The lowest [3,1]Pᵉ level of four electrons on a many-valley donor of charge 10, by projecting the repulsion

In an isotropic effective-mass model, four electrons with spin and valley labels are bound to a fixed charge Z = 10. In the continuum and in effective hartree, H = Σᵢ(pᵢ²/2 − 10/rᵢ) + Σᵢ<ⱼ 1/rᵢⱼ. The sector [3,1]Pᵉ has an orbital function of Young symmetry [3,1] (three electrons can share an orbital, but not four), L = 1 and even parity, with multiplets at E₁ ≤ E₂ ≤ …. Enclose E₁.

Bounds and ranges are rounded outwards (lower ends down, upper ends up), with the blocks' levels rounded down. The shares kept and each step's gap come from the printed numbers.

Without repulsion the orbitals lie at −50/n², and [3,1]Pᵉ begins with 1s²2p² at −125; 1s²2p3p (two levels) at −118.056. So E₁ ≥ −125. As Z → ∞ the lowest level becomes 1s²2p². The hydrogenic Slater integrals of 1s²2p², in units of Z, are F⁰ = 5/8 for 1s²; F⁰ = 59/243, G¹ = 112/2187 for 1s2p; F⁰ = 93/512, F² = 45/512 for 2p².

For a projector P on pair functions, Cauchy–Schwarz gives 1/r₁₂ ≥ P(P r₁₂ P)⁻¹P (Bazley). With a single function this replaces ⟨1/r₁₂⟩ by 1/⟨r₁₂⟩. At Z = 10 the six pairs of 1s²2p² [3,1]Pᵉ are:
pair | number | ⟨1/r₁₂⟩ | ⟨r₁₂⟩ | share kept
1s² [2]S | 1 | F⁰ = 6.250 | 0.2188 | 73%
1s2p [1,1]P° | 1 | F⁰ − G¹/3 = 2.257 | 0.5381 | 82%
1s2p [2]P° | 3 | F⁰ + G¹/3 = 2.599 | 0.5108 | 75%
2p² [1,1]Pᵉ | 1 | F⁰ − F²/5 = 1.641 | 0.7219 | 84%
Summed over pairs, that keeps 13.7 of a repulsion of 17.9.

Let P cover all pairs from 1s, 2p, so that an electron outside this set feels no repulsion. Lower all omitted orbitals of each l to the first of them, written for instance ≥3p (Fox). This comparison Hamiltonian splits into blocks. The inner block, with all four in the set, has two states, starting at −111.296. The others have infinitely degenerate levels. Here are the lowest few, one for each symmetry of the core, which is named by its largest component:
1s²2p [2,1]P° + ≥3p: −104.146 − 50/9 ≥ −109.702
1s²2p [3]P° + ≥3p: −103.997 − 50/9 ≥ −109.553
1s² [2]S + ≥3p, ≥3p: −95.412 − 50/9 − 50/9 ≥ −106.524
No such block undercuts −111.296, so E₁ ≥ −111.296.

Next we add hydrogenic shells or compact orbitals r^(l+j) exp(−20r), j = 0, 1, …, whose one-electron levels are also replaced by lower bounds. Compact (1,1) means one s and one p in all. At each step E₁ lies above the lesser of the two block columns, and below full CI in the same orbitals, all verified in interval arithmetic. Gaps are relative to 16.418, the best CI energy's rise above −125, and times leave out the integrals and the other moves.
step | added | states | inner block's lowest level | lowest other block | CI | gap | seconds | other moves tried, and their gaps
1 | 1s, 2p | 2 | −111.296 | [2,1]P° + ≥3p at −109.702 | −107.058 | 26% | 0.1 | –
2 | compact (1,1) | 26 | −110.118 | [2,1]P° + ≥3p at −108.579 | −107.214 | 18% | 0.04 | 3p: 18%
3 | 3p | 93 | −109.909 | [2,1]P° + ≥4p at −106.038 | −108.227 | 10% | 0.05 | compact (2,2,1): 13%
4 | compact (2,2,1) | 549 | −109.385 | [2,1]P° + ≥4p at −105.653 | −108.367 | 6.2% | 0.2 | 4p: 9.4%
5 | compact (3,3,2,1) | 2938 | −109.102 | [2,1]P° + ≥4p at −105.485 | −108.460 | 3.9% | 1.1 | 4p: 5.5%; 3d: 5.9%
6 | compact (5,4,3,2) | 11217 | −108.948 | [2,1]P° + ≥4p at −105.400 | −108.520 | 2.6% | 2.3 | 4p: 3.3%; 3d: 3.7%
7 | compact (7,6,5,4,3) | 107304 | −108.782 | [2,1]P° + ≥4p at −105.322 | −108.582 | 1.2% | 41 | 4p: 2.2%; 3d: 2.4%
Thus −108.782 ≤ E₁ ≤ −108.582, from step 7.

These diagnostics are uncertified, and use unrounded values. The last CI state's repulsion of 14.9 comes mainly from the pair symmetries below. The fourth column is the share that the projection misses in each step's own CI state. The last is how far the lowest inner level, whichever state that then is, falls if this symmetry's repulsion is dropped.
symmetry | pairs | repulsion | missed at steps 1–7 | fall
[2]S | 1.00 | 5.93 | 27%, 6.5%, 6.5%, 3.2%, 2.3%, 1.8%, 1.2% | 6.01
[2]P° | 3.00 | 5.83 | 25%, 15%, 8.3%, 4.1%, 2.0%, 1.3%, 0.58% | 6.54
[1,1]P° | 1.00 | 1.86 | 18%, 12%, 6.4%, 3.1%, 1.4%, 0.65%, 0.16% | 2.04
[1,1]Pᵉ | 1.00 | 1.24 | 16%, 13%, 6.5%, 5.9%, 5.0%, 3.9%, 1.8% | 1.25
In all 0.13 is missed, 55% of it in [2]S pairs, against a last gap of 0.200. Traces aside, the CI state (in brackets, the inner block's) has 1.999 (1.999) s and 2.000 (2.000) p electrons, and in unscreened orbitals it includes 83% (83%) 1s²2p², 15% (13%) 1s²2p3p and 0.42% (0.34%) 1s²3p².

A core with L = 0 and even parity can't couple with a free electron to Pᵉ. The [3,1]Pᵉ continuum starts at the lowest [2,1]P° level of three electrons, which a separate calculation puts in [−102.11, −102.10]. So E₁ is bound by 6.47 to 6.69. With the inner block's next level in place of its lowest, the lower bound on E₂ first clears −108.582 at step 2, with −108.579, and reaches −105.322 at step 7, which proves E₂ − E₁ ≥ 3.260.

Beyond first order, Δ = E₁ + (5/4)Z² − 1.79440Z lies in [−1.726, −1.526]. Projection and CI at other charges give:
Z = 6 (1s, 2p–3p, 3d + 25 compact): E₁ in [−35.856, −35.783], Δ in [−1.623, −1.549]
Z = 18 (1s, 2p–3p + 25 compact): E₁ in [−374.573, −374.219], Δ in [−1.873, −1.518]